Onsager's bound for Fm

In atomic units and in the continuum, 100 electrons around a fixed charge 100 have H = Σ (pᵢ²/2 − 100/rᵢ) + Σ 1/rᵢⱼ, with 4950 pairs. Bound the lowest energy E.

Final and intermediate bounds are rounded outwards (lower ones down, upper ones up), with their coefficients rounded in the safe direction. Gaps and percentages come from the printed numbers.

1. Bare shells. The repulsion is positive and can be dropped. The levels −5000/n², with 2n² places each, fill as 2, 8, 18, 32, 40, so E ≥ −5000·(2 + 8/4 + 18/9 + 32/16 + 40/25) = −48000.

2. Screened shells. Let v = δ/(e^(δr) − 1). Lowering the centrifugal 1/r² to v² + δv makes −100v solvable (Eckart), with levels −(100/n − nδ/2)²/2 for all ℓ < n. Once n²δ ≥ 200 a level counts as 0, which is higher. Their filled sum is at least
S = −(100 − δ/2)² − 4(50 − δ)² − 9(100/3 − 3δ/2)² − 16(25 − 2δ)² = −40000 + 3000δ − 177δ²/2, if δ ≥ 8, which unbinds n = 5 and leaves 40 of the 100 at zero energy.
A cloud with potential Q(1/r − v) turns p²/2 − 100/r into Q/100 of the screened operator plus 1 − Q/100 of the bare one, and each is filled separately.

3. One kernel for everything. The kernel w = 1/r − v has a positive Fourier transform (Mathieu's inequality), and w(0) = δ/2. So the w-energy of 100 unit charges and a central −Q, self-energies included, isn't negative: Σ 1/rᵢⱼ ≥ QΣ w(rᵢ) − (100 + Q²)δ/4. Here and below, the rows show the best Q from a scan of integers, and a few others.
Q = 50: E ≥ (1/2)S − (1/2)·48000 − (100/4 + 2500/4)δ ≥ −44000 + 850δ − 44.25δ², at least −39920 for δ = 9.6.
Q = 66: E ≥ (33/50)S − (17/50)·48000 − (100/4 + 4356/4)δ ≥ −42720 + 866δ − 58.41δ², at least −39540 for δ = 8.
Q = 100: E ≥ S − (100/4 + 10000/4)δ ≥ −40000 + 475δ − 88.5δ², at least −41870 for δ = 8.

4. Onsager's inequality. The kernel (1 − e^(−μr))/r < 1/r is positive definite, and completing its square about a potential u(r)/r with u(0) = 0 gives Σ 1/rᵢⱼ ≥ Σ u(rᵢ)/rᵢ − ½∫(u′² + u″²/μ²)dr − 50μ. For u = Q(1 − rv) the integral term is Q²(δ + δ³/(5μ²))(15 − π²)/36, and (15 − π²)/36 < 1/7. The best μ/δ is near (Q²/875)^(1/3).
Q = 50, μ = 1.4δ: E ≥ (1/2)S − (1/2)·48000 − (2500/7 + 2500/(35·1.4²) + 100·1.4/2)δ ≥ −44000 + 1036δ − 44.25δ², at least −37940 for δ = 12.
Q = 75, μ = 1.9δ: E ≥ (3/4)S − (1/4)·48000 − (5625/7 + 5625/(35·1.9²) + 100·1.9/2)δ ≥ −42000 + 1306δ − 66.38δ², at least −35580 for δ = 9.8.
Q = 100, μ = 2.3δ: E ≥ S − (10000/7 + 10000/(35·2.3²) + 100·2.3/2)δ ≥ −40000 + 1402δ − 88.5δ², at least −34450 for δ = 8.

5. A trial state. For this bound, take the filling 1s² 2p⁶ 2s² 3d¹⁰ 3s² 3p⁶ 4f¹⁴ 4s² 4p⁶ 4d¹⁰ 5g¹⁸ 5s² 5p⁶ 5d¹⁰ 5f⁴, which needn't be the atom's own. Average over determinants and drop exchange. By Newton's theorem each pair repels by at most ⟨1/r⟩ of its later member, so each subshell sees a point charge Z* and can be hydrogenic. Within a nodeless one there is a further factor 1 − C(4n, 2n)/16ⁿ, at most 5/8 for 1s, 0.73 for 2p, 0.78 for 3d, 0.81 for 4f and 0.83 for 5g. Some combination of hydrogenic 4f and 5f is orthogonal to the 4f already chosen, and serves as 5f with energy at most −Z*²/50; likewise for 2s, 3s, 3p, 4s, 4p, 4d, 5s, 5p and 5d.
1s²: Z* = 100 − 5/16 = 99.6875, energy −2·99.6875²/2 ≤ −9937
2p⁶: Z* = 100 − 2 − 2.5·0.73 = 96.175, energy −6·96.175²/8 ≤ −6937
2s²: Z* = 100 − 8 − 0.5 = 91.5, energy −2·91.5²/8 ≤ −2093
3d¹⁰: Z* = 100 − 10 − 4.5·0.78 = 86.49, energy −10·86.49²/18 ≤ −4155
3s²: Z* = 100 − 20 − 0.5 = 79.5, energy −2·79.5²/18 ≤ −702
3p⁶: Z* = 100 − 22 − 2.5 = 75.5, energy −6·75.5²/18 ≤ −1900
4f¹⁴: Z* = 100 − 28 − 6.5·0.81 = 66.735, energy −14·66.735²/32 ≤ −1948
4s²: Z* = 100 − 42 − 0.5 = 57.5, energy −2·57.5²/32 ≤ −206
4p⁶: Z* = 100 − 44 − 2.5 = 53.5, energy −6·53.5²/32 ≤ −536
4d¹⁰: Z* = 100 − 50 − 4.5 = 45.5, energy −10·45.5²/32 ≤ −646
5g¹⁸: Z* = 100 − 60 − 8.5·0.83 = 32.945, energy −18·32.945²/50 ≤ −390
5s²: Z* = 100 − 78 − 0.5 = 21.5, energy −2·21.5²/50 ≤ −18
5p⁶: Z* = 100 − 80 − 2.5 = 17.5, energy −6·17.5²/50 ≤ −36
5d¹⁰: Z* = 100 − 86 − 4.5 = 9.5, energy −10·9.5²/50 ≤ −18
5f⁴: Z* = 100 − 96 − 1.5 = 2.5, energy −4·2.5²/50 = −0.5
The sum is −29522.5, and rounding up, E ≤ −29520.

Result: −34450 ≤ E ≤ −29520. Relative to the trial state's total binding, 29520, the gaps are 62.6% (no repulsion), 33.9% (Onsager, one kernel) and 16.7% (Onsager). Screening with Q = 100 closes 73.3% of the first gap.

Uncertified slack: at Q = 100 and δ = 8 the true one-particle levels are 1s² −4608, 2s² −882, 2p⁶ −877, 3s² −228, 3p⁶ −223, 3d¹⁰ −212, 4s² −41, 4p⁶ −36, 4d¹⁰ −28, 4f¹⁴ −14, with 40 left near zero. They sum to about −20930, against S ≈ −21664, so step 2 loses 734. A numerical mean field with exchange gives −31283, which is 1763 below the trial bound. That leaves 2433 of the gap 4930 to Onsager's step and that estimate's own error.